Delsarte–Yudin bounds for 52 particles on the sphere S⁶ with the logarithmic repulsion −ln r

N = 52 classical particles lie on the unit sphere in ℝ⁷, and r is the chord between two. The energy E sums −ln r over all 1326 pairs, and E₀ is its minimum.

Bounds are rounded outwards (lower ones down, upper ones up). Gaps come from the printed bounds, and shares of the gap are rounded so that they add up.

With t = x·y = 1 − r²/2, a pair has f(t) = −½ ln(2 − 2t). The zonal polynomials of S⁶ are P₁ = t, P₂ = (7t² − 1)/6, P₃ = (3t³ − t)/2, P₄ = (33t⁴ − 18t² + 1)/16, P₅ = (143t⁵ − 110t³ + 15t)/48, … By the addition theorem, each structure factor S_k = 1 + (1/26) Σ_pairs P_k(t) is a sum of squares. For h = Σ c_k P_k,
E = 1352 c₀ − 26 h(1) + Σ_pairs (f − h) + 26 Σ_(k≥1) c_k S_k,
so E₀ ≥ 1352 c₀ − 26 h(1) if h ≤ f and c₁, c₂, … ≥ 0.

Where should h touch f? The uniform moments are ⟨t^j⟩ = 0, 1/7, 0, 1/21, 0, … If S₁ to S_m vanished, a particle's 51 partners would have Σ t^j = 52⟨t^j⟩ − 1 = −1, 45/7, −1, 31/21, −1, … up to j = m. Rule m, the Gauss or Radau quadrature for these sums, puts w partners at each root t of a polynomial. As f's derivatives are nonnegative, its Hermite interpolant there is an h ≤ f. Each has c_k ≥ 0, and proves E₀ ≥ 26 Σ w f. The last column is the rule's own 1 + Σ w P_(m+1)(t), which no real configuration can make negative. All entries are calculated from the unrounded t and w.
m | polynomial | t (w) | f(t) | lower bound | S_(m+1)
1 | 51t + 1 | −0.020 (51) | −0.3563 | −472.5 | −7.5
2 | (t + 1)(175t − 19) | −1 (5.9), 0.109 (45.1) | −0.6931, −0.2891 | −445.4 | −7.3
3 | 154t² + 21t − 19 | −0.426 (22.04), 0.290 (28.96) | −0.5240, −0.1756 | −432.48 | −1.1
4 | (t + 1)(171t² + 4t − 19) | −1 (0.85), −0.345 (24.41), 0.322 (25.73) | −0.6931, −0.4949, −0.1524 | −431.450 | 0.35
At m = 5, 51t³ + 63t² − 3t − 7 has a root outside (−1, 1). Rule 4 has S₆ = 3.6, S₇ = −0.010, S₈ = 0.87, S₉ = 0.23, S₁₀ = 2.2.

For an explicit h of degree 4, round the nodes to −1, −0.3, −0.3, 0.3, 0.3 (doubled where h is tangent). Calculated unrounded and shown to 6 decimals, f's divided differences are
order 0: −0.693147, −0.477756, −0.477756, −0.168236, −0.168236
order 1: 0.307702, 0.384615, 0.515866, 0.714286
order 2: 0.109876, 0.218751, 0.3307
order 3: 0.08375, 0.186581
order 4: 0.079101
h = −0.693147 + 0.307702(t + 1) + 0.109876(t + 1)(t + 0.3) + 0.08375(t + 1)(t + 0.3)² + 0.079101(t + 1)(t + 0.3)²(t − 0.3)
= −0.34708 + 0.499074t + 0.260487t² + 0.186581t³ + 0.079101t⁴
= −0.306101 + 0.561267 P₁ + 0.260257 P₂ + 0.124387 P₃ + 0.038352 P₄.
Here f − h = (t + 1)(t + 0.3)²(t − 0.3)² f⁽⁵⁾(ξ)/120 ≥ 0, h(1) = 0.678162 and E₀ ≥ −431.49.

Rule 4 violates S₇ ≥ 0. Linear programs go further, with h ≤ f proved in interval arithmetic.
degree | k > 4 held at S_k ≈ 0 | nearest shells t (w) with w ≥ 0.01, uncertified | lower bound | next S_k ≤ −0.002 (k ≤ 18) | seconds
7 | 7 | −0.999 (0.86), −0.345 (24.41), 0.322 (25.73) | −431.450 | – | 0.06

The best of 1000 numerical descents has, numerically, 10 kinds of site, with t from −0.997 to 0.442. Its verified energy gives −431.450 ≤ E₀ ≤ −431.165. Random positions average −399.76, so the correlation energy (the amount that the upper bound saves) is 31.41. Relative to the correlation energy, the gap is 132% at degree 1, 45% at 2, 4.2% at 3, 0.91% at 4 and 0.91% at 7.

Of the remaining gap of 0.285, Σ (f − h) supplies 25.2% (all shares are uncertified, and from unrounded values). Here the trial's pairs are assigned to the relaxed optimum's nearest shell in t:
r | partners, relaxed | partners, trial | share of gap
1.165 | 25.7 | 25.15 | 16.1%
1.640 | 24.4 | 24.96 | 9.1%
1.999 | 0.86 | 0.88 | under 0.1%
The S_k supply 74.8%. Forbidding P_k at degree 7 adds the last column to the relative gap. A 0 means zero within the solvers' tolerance.
k | c_k | relaxed S_k | trial S_k | share of gap | loss
1 | 0.561 | 0 | 0 | 0% | 993%
2 | 0.262 | 0 | 0.0013 | 3.1% | 124%
3 | 0.124 | 0 | 0.024 | 27.1% | 38%
4 | 0.0379 | 0 | 0.12 | 40.9% | 3.3%
5 | 0 | 0.35 | 0.29 | 0% | 0
6 | 0 | 3.6 | 3.4 | 0% | 0
7 | 0.00239 | 0 | 0.17 | 3.7% | 0.0019%

No slack term can exceed the gap, so a ground state has every r ≥ 0.45 (by interval bounds on the last f − h; the trial's least is 1.056) and S₁ ≤ 0.285/(26c₁) ≤ 0.020, or |Σx| ≤ 1.1.